The Hartree–Fock weight in 1,2-oxaborine, from energy moments

1,2-Oxaborine, C₄H₅BO, is the planar ring O–BH–CH–CH–CH–CH, numbered 1 to 6 in that order. The ring atoms lie on a circle in the yz plane, with z pointing from its centre to O1 and numbers increasing from +z towards +y, and outside bonds are radial. It has O1–B2 = 1.39, B2–C3 = 1.53, C3–C4 = 1.38, C4–C5 = 1.43, C5–C6 = 1.37, C6–O1 = 1.33, B–H = 1.19 and C–H = 1.09 Å. Ĥ is the Coulomb Hamiltonian of 6 π electrons (36 more are frozen) in 6 orbitals: π₁² π₂² π₃² of Hartree–Fock (RHF) in cc-pVDZ, and the 3 virtual π combinations closest to the STO-3G space. Its rounded integrals define a finite-basis problem, not the continuum one. Energies are in mEh, with totals counted from E(RHF) = −253.974 Eh. The Fock levels are π₁ −606 (66% on O1), π₂ −424 (36% on C4), π₃ −318 (32% on C3), π₄ 184 (30% on C4), π₅ 263 (41% on B2) and π₆ 430 (25% on C3). Percentages are uncertified weights of orbitals on atoms and, below, of vectors in excitations i → a of the RHF determinant (only the largest are listed).

ψ is the lowest of 175 ¹A′ states (in Cs), with energy E₀. Bound w = |⟨Φ|ψ⟩|², for the RHF determinant Φ, from its Lanczos coefficients a_k (diagonal) and b_k, which encode its energy moments, and a sharp floor under the second level. Bounds are rounded outwards. Widths are taken from the printed bounds; other table entries, intermediate steps and diagnostics use unrounded values.

As exceptions, (V/D)², the share of the variance and the share of the slack come from the printed numbers.

The second ¹A′ level (59% π₃ → π₄), rounded down, is β = 224. A verified Cholesky factorization of Ĥ − β plus a rank-one term proves that only ψ lies below it (this step needs the whole matrix, and is not timed below). So w is Φ's whole weight below 224. These are the heaviest excitations in ψ, each with the norm V and mean energy D of its part of ĤΦ, and the first-order weight (V/D)² (all uncertified):
excitation | coupling V | energy D | (V/D)² | weight in ψ
π₃² → π₄² | 62 | 569 | 0.012 | 0.0098
π₂ π₃ → π₄ π₆ | 68 | 1025 | 0.0044 | 0.0091
π₃² → π₅² | 61 | 735 | 0.0069 | 0.0063
π₂ π₃ → π₄ π₅ | 65 | 810 | 0.0064 | 0.0061
π₂² → π₄² | 66 | 768 | 0.0074 | 0.0057

Their V² make up 48% of the variance, b₁² = 207.66². With a₁ = 0, Cantelli's inequality gives w ≥ 224²/(224² + 207.66²) ≈ 0.537. Next, a₂ = 888.34, so the Ritz values are 444.17 ∓ √(444.17² + 207.66²) = −46.15 and 934.49. As E₀ is below the first, averaging (Ĥ − 934.49)² in Φ gives w ≤ (207.66² + 934.49²)/980.64² ≈ 0.953 (Gauss). For the other side, the pivots of the Lanczos matrix minus β start from d₁ = −224, with d₂ = 888.34 − 224 + 207.66²/224 = 856.9. Closing the chain with a* = β + b₂²/d₂ = 224 + 393.75²/856.9 = 404.9 makes β an eigenvalue, with the levels −68.5, 224 and 1137.8 (Gauss–Radau) and the lowest eigenvector (1, −0.3299, 0.2744). No spectrum with these moments has less weight below β (Chebyshev–Markov–Stieltjes), so w ≥ 1/(1 + 0.3299² + 0.2744²) ≈ 0.844.

Repeating this for 9 steps (1 ms to find a_k and b_k), the lowest levels also enclose E₀ (Lehmann, Ritz). The last column uses the uncertified w = 0.92991:
k | a_k | b_k | d_k | a* | E₀ ≥ | E₀ ≤ | w ≥ | w ≤ | width/(1 − w)
1 | 0 | 208 | −224 | 31 | −192.6 | 0 | 0.537 | 1 | 6.6
2 | 888 | 394 | 857 | 405 | −68.6 | −46.1 | 0.844 | 0.953 | 1.6
3 | 1434 | 626 | 1029 | 605 | −56.0 | −51.6 | 0.909 | 0.938 | 0.41
4 | 1697 | 798 | 1092 | 807 | −53.9 | −52.7 | 0.9242 | 0.9333 | 0.13
5 | 1936 | 928 | 1128 | 987 | −53.36 | −53.00 | 0.9281 | 0.9315 | 0.049
6 | 2032 | 908 | 1045 | 1013 | −53.24 | −53.11 | 0.9293 | 0.9307 | 0.020
7 | 1872 | 856 | 859 | 1077 | −53.200 | −53.162 | 0.92973 | 0.93023 | 0.0071
8 | 1732 | 725 | 654 | 1028 | −53.192 | −53.180 | 0.92984 | 0.93002 | 0.0026
9 | 1811 | 804 | 783 | 1050 | −53.1891 | −53.1854 | 0.929883 | 0.929945 | 0.00088

At k = 3, 72% of the slack is in the lower bound, whose spectrum puts 0.044 at 224. The true second level has 0.0011, and the heaviest excited levels have 0.0046 at 275 (23% π₂ → π₄), 0.019 at 532 (19% π₃² → π₄²) and 0.0045 at 745 (14% π₂ π₃ → π₄ π₅), uncertified. Lowering β to 85 or 2 would leave w ≥ 0.852 or 0.599. Knowing E₀ = −53.19 would give Eckart's w ≥ 224/277.19 ≈ 0.808, and Gordon's w ≤ 1/(1 + (53.19/207.66)²) ≈ 0.939, and then [0.915, 0.933] at k = 2, [0.9273, 0.9307] at k = 3 and [0.92927, 0.93020] at k = 4.